Sum-rule bounds on the frontier π polarizability of 7-azaindole

7-Azaindole, C₇H₆N₂, has the SMILES c1cnc2[nH]ccc2c1, whose order numbers its heavy atoms. It is held planar, with these (y, z) in Å: C1 (−0.52, −2.14), C2 (0.88, −2.05), N3 (1.57, −0.90), C4 (0.80, 0.19), N5 (1.27, 1.49), C6 (0.19, 2.36), C7 (−0.98, 1.64), C8 (−0.62, 0.25), C9 (−1.29, −0.98). Hydrogens lie on the outer bisectors, with C–H = 1.09 Å and N–H = 1.01 Å. Ĥ is the Coulomb Hamiltonian of 8 of its 10 valence π electrons (54 electrons in all are frozen) in 8 orbitals: π₂² π₃² π₄² π₅² of Hartree–Fock (RHF) in 6-31G, and the 4 virtual π combinations closest to the STO-3G space. Its rounded integrals define a finite-basis problem, not the continuum one. Energies are in Eh, with totals counted from E(RHF) = −377.310 Eh. The Fock levels are π₂ −0.492, π₃ −0.415, π₄ −0.322 (30% on C1), π₅ −0.297 (25% on C6), π₆ 0.181 (28% on C9), π₇ 0.242 (31% on C4), π₈ 0.319 (33% on C7) and π₉ 0.456 (23% on C8). Percentages are uncertified weights of orbitals on atoms and, below, of vectors in excitations i → a of the RHF determinant (only the largest are listed).

ψ is the lowest of 1764 ¹A′ states (in Cs). An excited state n, at ω above it, has strength s = |⟨n|Z|ψ⟩|², where Z sums the electrons' coordinates. Bound α_zz = 2Σs/ω, and likewise α_yy, in atomic units, from the sums m_k = Σsωᵏ, which are expectation values in ψ, and a sharp floor under ω. Bounds are rounded outwards. Widths are taken from the printed bounds; other table entries, intermediate steps and diagnostics use unrounded values.

Z takes ψ into 1763 excited ¹A′ states, as 36% π₅ → π₆, 22% π₄ → π₇ and 12% π₄ → π₆. The lowest (46% π₄ → π₆) has ω ≥ Δ = 0.234. Both ψ and Δ come from an untimed diagonalization, and are then verified. The sums are m₀ = 8.02763, m₁ = 3.16608, m₂ = 1.33097 and m₃ = 0.630353. Putting every ω at Δ gives Unsöld's α_zz ≤ 2m₀/Δ = 16.055/0.234 ≈ 68.7. The mean is a₁ = m₁/m₀ = 0.39440, so by convexity α_zz ≥ 16.055/0.39440 ≈ 40.7. With the variance b₁² = m₂/m₀ − a₁² ≈ 0.01025, the worst case is a 2×2 matrix with elements a₁, b₁ and a* that has one level at Δ. That needs a* = 0.234 + 0.01025/(0.39440 − 0.234) ≈ 0.2979, so α_zz ≤ 16.055/(0.39440 − 0.01025/0.2979) ≈ 44.6. From m₃ the true element is a₂ ≈ 0.8870, and 16.055/(0.39440 − 0.01025/0.8870) ≈ 41.93 is a lower bound again. In general the sums through m_2k fix k Lanczos steps, and α_zz = 2m₀/(a₁ − b₁²/(a₂ − b₂²/…)). As the derivatives of 1/ω alternate in sign, this is too low when cut off after a_k (Gauss), and too high when closed by the a* that puts a pole at Δ (Radau):
k | a_k | b_k | a* | α_zz ≥ | ≤ | width/middle
1 | 0.3944 | 0.1012 | 0.2979 | 40.7 | 44.6 | 9.1%
2 | 0.8870 | 0.3331 | 0.4223 | 41.93 | 42.48 | 1.3%
3 | 0.8595 | 0.4928 | 0.7896 | 42.15 | 42.32 | 0.40%
4 | 1.336 | 0.5849 | 0.8601 | 42.225 | 42.273 | 0.11%
5 | 1.512 | 0.6841 | 0.9518 | 42.246 | 42.262 | 0.038%
6 | 1.693 | 0.7993 | 1.096 | 42.2525 | 42.2579 | 0.013%

The 6 steps take 22 ms. At k = 2, Gauss puts the rounded strengths 7.726 at 0.374 and 0.301 at 0.907, and Radau 0.706 at 0.234, 7.182 at 0.397 and 0.139 at 1.073. The uncertified spectrum's main lines are 1.22 at 0.353 (29% π₅ → π₇), 3.26 at 0.385 (52% π₄ → π₇) and 0.873 at 0.391 (16% π₅ → π₇). Radau's pole at Δ gives 14% of its bound, but the real level only 3.7% of α_zz. The upper side has 41% of the unrounded slack. The oscillator strengths sum to 2m₁ = 6.33, against 8 active electrons.

Y takes ψ into 1763 excited ¹A′ states, as 22% π₄ → π₆, 15% π₃ → π₈ and 12% π₅ → π₇. The lowest (46% π₄ → π₆) has ω ≥ Δ = 0.234. Here m₀ = 6.297, so α_yy ≤ 12.59/0.234 ≈ 53.9, and then:
k | a_k | b_k | a* | α_yy ≥ | ≤ | width/middle
1 | 0.4528 | 0.1036 | 0.2831 | 27.8 | 30.4 | 8.9%
2 | 0.7327 | 0.3220 | 0.4646 | 28.74 | 29.18 | 1.5%
3 | 0.8769 | 0.4159 | 0.6535 | 28.93 | 29.04 | 0.38%
4 | 1.261 | 0.5392 | 0.7125 | 28.974 | 29.004 | 0.10%

By each table's last row, the difference α_zz − α_yy lies in [13.2485, 13.2839], and its sign is settled at k = 1. At a frequency ν < 0.234, 2/ω becomes 1/(ω − ν) + 1/(ω + ν). At k = 6, the ν² coefficient of α_zz lies in [316.6, 318.0], and α_zz(ν) in:
ν | k = 1 | k = 2 | k = 6
0.07 | [42.0, 47.2] | [43.43, 44.24] | [43.870, 43.885]
0.14 | [46.5, 58.1] | [48.6, 51.0] | [49.69, 49.82]
0.21 | [56.8, 132.2] | [60.9, 81.6] | [65.3, 69.2]